Lehmann's and Ritz's bounds from two functions for a quadratic-plus-quartic potential in four dimensions

(a) A particle in four dimensions has H = −∇² + V with V = 2r⁴ + r² (ħ²/2m = 1). E₀ < E₁ < … are its levels with angular momentum ℓ = 1. Enclose E₀ and E₁ with 2 × 2 matrices.
(b) As in (a), with V = 2r⁴ + 9r².

Bounds, including those on roots, are rounded outwards (lower ones down, upper ones up). Percentage gaps come from the rounded numbers as printed.

(a) Writing ψ = rYf(r), with Y a spherical harmonic, makes f a radial function in 6 dimensions, with ∇²f = f″ + 5f′/r and weight r⁵.

The harmonic potential V₀ = 9r² has levels eₙ = 3(4n + 6). Since
  V − V₀ + 8 = 2r⁴ − 8r² + 8 = 2(r² − 2)² ≥ 0
min–max gives E₂ ≥ 42 − 8 = 34.

Put K = H − 34, and take χ₁ = φ = e^(−3r²/2) and χ₂ = r²φ. Then Kχ₁ = (2r⁴ − 8r² − 16)φ and Kχ₂ = (2r⁶ − 8r⁴ − 4r² − 12)φ. Averaging over the normalized φ², ⟨rⁿ⁺²⟩/⟨rⁿ⟩ = (n + 6)/6, so ⟨r²⟩ = 1, ⟨r⁴⟩ = 4/3, ⟨r⁶⟩ = 20/9, ⟨r⁸⟩ = 40/9, ⟨r¹⁰⟩ = 280/27 and ⟨r¹²⟩ = 2240/81. Then
  A₁₁ = (χ₁, Kχ₁) = ⟨2r⁴ − 8r² − 16⟩ = 8/3 − 8 − 16 = −64/3
  A₁₂ = (χ₁, Kχ₂) = ⟨2r⁶ − 8r⁴ − 4r² − 12⟩ = 40/9 − 32/3 − 4 − 12 = −200/9
  A₂₂ = (χ₂, Kχ₂) = ⟨2r⁸ − 8r⁶ − 4r⁴ − 12r²⟩ = 80/9 − 160/9 − 16/3 − 12 = −236/9
  B₁₁ = (Kχ₁, Kχ₁) = ⟨4r⁸ − 32r⁶ + 256r² + 256⟩ = 160/9 − 640/9 + 256 + 256 = 1376/3
  B₁₂ = (Kχ₁, Kχ₂) = ⟨4r¹⁰ − 32r⁸ + 24r⁶ + 136r⁴ + 160r² + 192⟩ = 1120/27 − 1280/9 + 160/3 + 544/3 + 160 + 192 = 13120/27
  B₂₂ = (Kχ₂, Kχ₂) = ⟨4r¹² − 32r¹⁰ + 48r⁸ + 16r⁶ + 208r⁴ + 96r² + 144⟩ = 8960/81 − 8960/27 + 640/3 + 320/9 + 832/3 + 96 + 144 = 44144/81
and the overlaps are S = [[1, 1], [1, 4/3]]. A is negative definite, with determinant 5312/81.

Write E = 34 − s. Ritz's det(A + sS) = 0 is 27s² − 828s + 5312 = 0, with roots of at least 21.527 and 9.138. Lehmann's det(B + sA) = 0 is 747s² − 23430s + 157688 = 0, with roots of at most 21.587 and 9.78. The latter is Ritz's method for 1/K on the vectors Kχ, and gives lower bounds on E₀ and E₁, since K has no third negative level.

So 12.413 ≤ E₀ ≤ 12.473 and 24.220 ≤ E₁ ≤ 24.862, gaps of 0.49% and 5.2% of the numerical spacing. The uncertified numerical values are 12.4276 and 24.6591.

(b) The harmonic potential V₀ = 16r² has levels eₙ = 4(4n + 6). Since
  V − V₀ + 49/8 = 2r⁴ − 7r² + 49/8 = 2(r² − 7/4)² ≥ 0
min–max gives E₂ ≥ 56 − 49/8 = 399/8.

Put K = H − 399/8, and take χ₁ = φ = e^(−2r²) and χ₂ = r²φ. Then Kχ₁ = (2r⁴ − 7r² − 207/8)φ and Kχ₂ = (2r⁶ − 7r⁴ − 79r²/8 − 12)φ. Averaging over the normalized φ², ⟨rⁿ⁺²⟩/⟨rⁿ⟩ = (n + 6)/8, so ⟨r²⟩ = 3/4, ⟨r⁴⟩ = 3/4, ⟨r⁶⟩ = 15/16, ⟨r⁸⟩ = 45/32, ⟨r¹⁰⟩ = 315/128 and ⟨r¹²⟩ = 315/64. Then
  A₁₁ = (χ₁, Kχ₁) = ⟨2r⁴ − 7r² − 207/8⟩ = 3/2 − 21/4 − 207/8 = −237/8
  A₁₂ = (χ₁, Kχ₂) = ⟨2r⁶ − 7r⁴ − 79r²/8 − 12⟩ = 15/8 − 21/4 − 237/32 − 12 = −729/32
  A₂₂ = (χ₂, Kχ₂) = ⟨2r⁸ − 7r⁶ − 79r⁴/8 − 12r²⟩ = 45/16 − 105/16 − 237/32 − 9 = −645/32
  B₁₁ = (Kχ₁, Kχ₁) = ⟨4r⁸ − 28r⁶ − 109r⁴/2 + 1449r²/4 + 42849/64⟩ = 45/8 − 105/4 − 327/8 + 4347/16 + 42849/64 = 56301/64
  B₁₂ = (Kχ₁, Kχ₂) = ⟨4r¹⁰ − 28r⁸ − 45r⁶/2 + 905r⁴/4 + 21729r²/64 + 621/2⟩ = 315/32 − 315/8 − 675/32 + 2715/16 + 65187/256 + 621/2 = 175155/256
  B₂₂ = (Kχ₂, Kχ₂) = ⟨4r¹² − 28r¹⁰ + 19r⁸/2 + 361r⁶/4 + 16993r⁴/64 + 237r² + 144⟩ = 315/16 − 2205/32 + 855/64 + 5415/64 + 50979/256 + 711/4 + 144 = 145827/256
and the overlaps are S = [[1, 3/4], [3/4, 3/4]]. A is negative definite, with determinant 80019/1024.

Write E = 399/8 − s. Ritz's det(A + sS) = 0 is 64s² − 2800s + 26673 = 0, with roots of at least 29.7331 and 14.0168. Lehmann's det(B + sA) = 0 is 569024s² − 24999632s + 240172187 = 0, with roots of at most 29.7438 and 14.1905.

So 20.1312 ≤ E₀ ≤ 20.1419 and 35.6845 ≤ E₁ ≤ 35.8582, gaps of 0.068% and 1.1% of the numerical spacing. The uncertified numerical values are 20.13233 and 35.76832.